Ground-state phase diagram of the Ising model on the triangular lattice

The infinite triangular lattice consists of the integer points (x, y), with metric R² = x² + xy + y². Each site has a spin σ = ±1, and H = Σ J σᵢσⱼ + Σ Y σᵢσⱼσₖσₗ, counting each pair once, with couplings labelled by symmetry class. Y acts on every image of the rhombus (0,0), (1,0), (0,1), (1,1) (3 per site).

class | R² | example | pairs per site
1 | 1 | (0,0) to (1,0) | 3
3 | 4 | (0,0) to (2,0) | 3

Bound the ground-state energy per site, E₀, for all real J₁, J₃ and Y.

With spatial averages C = ⟨σᵢσⱼ⟩ and U = ⟨σᵢσⱼσₖσₗ⟩, the energy per site is E = 3J₁C₁ + 3J₃C₃ + 3YU. An inequality that holds in every state of a small cluster can be averaged over all the cluster's symmetry images. That makes it a linear constraint on these moments in any configuration, periodic or not. Below, a, b, c, … are the values on a cluster's sites, in order, and brackets give the classes of their pairs.

On the straight row a (0,0), b (1,0), c (2,0) [ab, bc in class 1; ac in 3], ⟨(a−b+c)²⟩ = 3 − 4C₁ + 2C₃ ≥ 1, as the sum is odd, so L₁ = 1 − 2C₁ + C₃ ≥ 0.
On the equilateral triangle a (0,0), b (2,0), c (0,2) [all pairs in class 3], (a+b+c)² ≥ 1 gives L₂ = 1 + 3C₃ ≥ 0.
On (0,0), (1,0), (0,1) [all pairs in class 1], (a+b+c)² ≥ 1 gives L₃ = 1 + 3C₁ ≥ 0.
On the rhombus a (0,0), b (1,0), c (0,1), d (1,1), add these lines, whose means follow the arrows:
  −(ab + ac + bd + cd) → −4C₁
  2abcd → 2U
Over 2⁴ states the least sum is −2, so L₄ = 1 − 2C₁ + U ≥ 0.
On a (0,0), b (1,0), c (2,0), d (0,1), e (1,1), add:
  ac → C₃
  −(abde + bcde) → −2U
Over 2⁵ states the least sum is −1, so L₅ = 1 + C₃ − 2U ≥ 0.
On the sites of L₅, add:
  ac → C₃
  abde + bcde → 2U
Over 2⁵ states the least sum is −1, so L₆ = 1 + C₃ + 2U ≥ 0.
On the sites of L₅, add:
  −(ab + ad + bc + ce + de) → −5C₁
  ac → C₃
  abde + bcde → 2U
Over 2⁵ states the least sum is −2, so L₇ = 2 − 5C₁ + C₃ + 2U ≥ 0.
On the sites of L₅, add:
  2(ad + bd + be + ce + de) + ab + bc → 12C₁
  −2ac → −2C₃
  abde + bcde → 2U
Over 2⁵ states the least sum is −4, so L₈ = 2 + 6C₁ − C₃ + U ≥ 0.
On the centred hexagon a (1,0), b (2,0), c (0,1), d (1,1), e (2,1), f (0,2), g (1,2), add:
  −3(ab + ac + ad + bd + be + cd + cf + de + df + dg + eg + fg) → −36C₁
  3(ag + bf + ce) → 9C₃
  4(abcd + abde + acdf + bdeg + cdfg + defg) → 24U
Over 2⁷ states the least sum is −15, so L₉ = 5 − 12C₁ + 3C₃ + 8U ≥ 0.

These, with the obvious 1 − C₃ ≥ 0, enclose a polytope with 9 vertices. As E is linear, its least value at a vertex bounds E₀ from below.

vertex | k with Lₖ = 0 | C₁ | C₃ | U | E
I | 1, 4, 5, 7 | 1 | 1 | 1 | 3J₁ + 3J₃ + 3Y
II | 3, 5, 8 | −1/3 | 1 | 1 | 3J₃ + 3Y − J₁
III | 2, 3, 6, 8 | −1/3 | −1/3 | −1/3 | −J₁ − J₃ − Y
IV | 1, 2, 5 | 1/3 | −1/3 | 1/3 | J₁ − J₃ + Y
V | 4, 6, 8, 9 | 0 | 1 | −1 | 3J₃ − 3Y
VI | 2, 3, 5 | −1/3 | −1/3 | 1/3 | Y − J₁ − J₃
VII | 2, 6, 9 | 1/9 | −1/3 | −1/3 | (J₁ − 3J₃ − 3Y)/3
VIII | 4, 7, 9 | 3/7 | 3/7 | −1/7 | (9J₁ + 9J₃ − 3Y)/7
IX | 1, 2, 7, 9 | 1/3 | −1/3 | 0 | J₁ − J₃

Periodic structures realize these:
I: σ = +1 everywhere.
II: σ = −1 only where y ≡ 0 mod 2 (2-site cell).
III: σ = −1 only where x − y ≡ 0 mod 3 (3-site √3×√3 cell).
IV: σ = −1 only where y ≡ 0, 1 mod 4 (4-site cell).
V: σ = +1 only at (0,0), with periods (2,0), (0,2) (4-site 2×2 cell).
VI: σ = −1 only where x − y ≡ 0, 1 mod 4 (4-site cell).
VII: σ = −1 only where x − y ≡ 0, 1, 2 mod 6 (6-site cell).
VIII: σ = +1 only where 2x − y ≡ 0 mod 7 (7-site √7×√7 cell).
IX: σ = −1 only where x − y ≡ 0, 1, 2, 3 mod 8 (8-site cell).

As all 9 are realized, the bound is always exact. A realized vertex is a ground state wherever no adjacent vertex (in brackets) is lower, for example:
III: J₃ + Y ≥ 0 (II), J₁ + 4J₃ ≥ 2Y (V), Y ≥ 0 (VI), J₁ ≥ 0 (VII).
IV: J₁ + 2J₃ + Y ≥ 0 (I), J₁ ≤ 0 (VI), Y ≤ 0 (IX).
V: J₁ + 2Y ≥ 0 (I), 6Y ≥ J₁ (II), 2Y ≥ J₁ + 4J₃ (III), J₁ + 6Y ≥ 12J₃ (VII), 3J₁ + 6Y ≥ 4J₃ (VIII).
VI: 2J₃ + Y ≥ 0 (II), Y ≤ 0 (III), J₁ ≥ 0 (IV).
VII: J₁ ≤ 0 (III), 12J₃ ≥ J₁ + 6Y (V), 2J₁ + 3Y ≥ 0 (IX).
VIII: J₁ + J₃ + 2Y ≥ 0 (I), 4J₃ ≥ 3J₁ + 6Y (V), 3Y ≥ 2J₁ + 16J₃ (IX).
IX: 2J₁ + 4J₃ + 3Y ≥ 0 (I), Y ≥ 0 (IV), 2J₁ + 3Y ≤ 0 (VII), 2J₁ + 16J₃ ≥ 3Y (VIII).

The last table starts from the box in which each moment has its own range, and admits the Lₖ by cluster size. It counts the region's vertices and those that a structure realizes. The searches whose results were kept took 0.8 s.

inequalities | vertices | realized | relative volume
none | 8 | 1 | 6.53
up to 3 sites | 8 | 2 | 2.18
up to 4 sites | 9 | 3 | 1.65
up to 5 sites | 9 | 7 | 1.02
up to 7 sites | 9 | 9 | 1.00